Bounds on the charge gap of a C₁₂H₁₂ non-Kekulé diradical with one heptagon in the Hubbard model

The molecule is C₁₂H₁₂, with the SMILES [CH2]C(=C)C1=CC(=C)C=CC([CH2])=C1. Its 12 carbons, numbered in that order, have one π orbital each, and the 12 bonds are 1–2–3, 4–5–6–7, 8–9–10–11, 2–4, 4–12, 6–8 and 10–12. The Hamiltonian is H = −t Σ hᵢⱼ + U Σ nᵢ↑nᵢ↓, where hᵢⱼ = Σσ (c†ᵢσ cⱼσ + h.c.) hops along a bond. Here t = 1 and U = 2, so energies are in units of t.

E(N) is the lowest energy of this finite lattice model with N π electrons and any spin. We bound Δ = E(13) + E(11) − 2E(12), the model's ionization energy less its electron affinity.

Bounds are rounded outwards (lower ones down, upper ones up). Differences and percentages come from the printed numbers.

The Hückel levels are −2.2651, −1.7650, −1.6180, −1, −0.4073, 0 (twice), 0.6180, 0.7429, 1.5223, 2 and 2.1723, so 12 free electrons leave an open shell, with two in the two orbitals at 0.

energy | N = 11 | N = 12 | N = 13 | second difference
free electrons | −14.1108 | −14.1108 | −14.1108 | 0.0000
least interaction energy | 0 | 0 | 2 | 2
best determinant found (upper bounds) | −9.533 | −8.729 | −7.365 | 0.560
Lanczos vector (upper bounds) | −10.192 | −9.450 | −8.138 | 0.570

The Lanczos vectors have spins 1/2, 0 and 1/2. To prove Δ > 0, lower bounds on E(11) and E(13) must add up to more than 2×(−9.450) = −18.900. For each N we minimize ⟨H⟩ over moments for which ⟨A†B⟩ is a positive semidefinite matrix and ⟨A†(Σnᵢ − N)⟩ = 0, averaging over the four permutations of the atoms that preserve H, and verify the dual solution in interval arithmetic. For N = 11 and 13 every multiplet has a member with total Sᶻ = ½, so that is fixed too. Rung 0 draws A and B from 1, cᵢσ, nᵢ, nᵢ↑nᵢ↓, cᵢ↑cᵢ↓ and the spins Sᵢ, and each later rung adds a family, all together with adjoints, spin-rotated images and i ↔ j.

rung | added | most moments | seconds | E(11) ≥ | E(12) ≥ | E(13) ≥ | Δ ≥ | Δ ≤
0 | – | 422 | 0.6 | −14.111 | −14.097 | −12.107 | −7.318 | 9.864
1 | nᵢ↓cᵢ↑ on the 12 atoms | 604 | 0.8 | −10.913 | −10.191 | −8.858 | −0.871 | 2.052
2 | Sᶻᵢcⱼ↑ + S⁻ᵢcⱼ↓ on the 12 bonds | 1263 | 4.5 | −10.536 | −9.775 | −8.480 | −0.116 | 1.220
3 | Sᶻᵢcₖ↑ + S⁻ᵢcₖ↓ on the 16 pairs i, k two bonds apart | 2808 | 38 | −10.372 | −9.609 | −8.323 | 0.205 | 0.888
4 | c†ⱼ↓cᵢ↑cᵢ↓ on the 12 bonds | 4253 | 93 | −10.356 | −9.604 | −8.306 | 0.238 | 0.878

Rung 3 is the first to prove Δ > 0. By the last, 12 electrons are favoured over both 11 and 13 for every chemical potential between −9.450 + 10.356 = 0.906 and −8.306 + 9.450 = 1.144. The last brackets on the three energies are 0.164, 0.154 and 0.168 wide, which makes that on Δ 0.640 wide, or 112% of the trial states' |Δ|.

Rung 3 gives these bounds when it is told less about the sector.

rung 3 with | E(11) ≥ | E(12) ≥ | E(13) ≥ | Δ ≥ | Δ ≤
no condition on Sᶻ | −10.379 | −9.609 | −8.333 | 0.188 | 0.888
only ⟨Σnᵢ⟩ = N | −10.379 | −9.609 | −8.333 | 0.188 | 0.888

These are some of the last rung's uncertified moments, with the symmetry-averaged trial states' in brackets.

moment | N = 11 | N = 12 | N = 13
⟨n₁⟩ | 0.945 (0.983) | 1.000 (1.000) | 1.070 (1.014)
⟨n₂⟩ | 0.964 (0.991) | 1.001 (1.001) | 1.045 (1.008)
⟨n₄⟩ | 0.908 (0.901) | 0.995 (0.996) | 1.075 (1.077)
⟨n₅⟩ | 0.847 (0.793) | 0.989 (0.986) | 1.129 (1.186)
⟨n₆⟩ | 0.926 (0.929) | 1.001 (1.002) | 1.069 (1.065)
⟨n₇⟩ | 0.911 (0.900) | 1.019 (1.022) | 1.134 (1.170)
⟨n₈⟩ | 0.935 (0.949) | 0.992 (0.992) | 1.038 (1.021)
Σ⟨nᵢ↑nᵢ↓⟩ | 1.407 (1.526) | 1.791 (1.862) | 2.419 (2.548)

For other values of U rung 2 gives:

U | E(11) | E(12) | E(13) | Δ ≥ | trial Δ | Δ ≤
1 | [−12.067, −11.923] | [−11.700, −11.540] | [−11.035, −10.896] | −0.022 | 0.261 | 0.581
4 | [−8.479, −7.804] | [−7.064, −6.527] | [−4.428, −3.730] | 0.147 | 1.520 | 2.594
8 | [−6.414, −5.479] | [−4.276, −3.750] | [1.607, 2.576] | 2.693 | 4.597 | 5.649
16 | [−4.919, −3.935] | [−2.277, −1.955] | [11.089, 12.099] | 10.080 | 12.074 | 12.718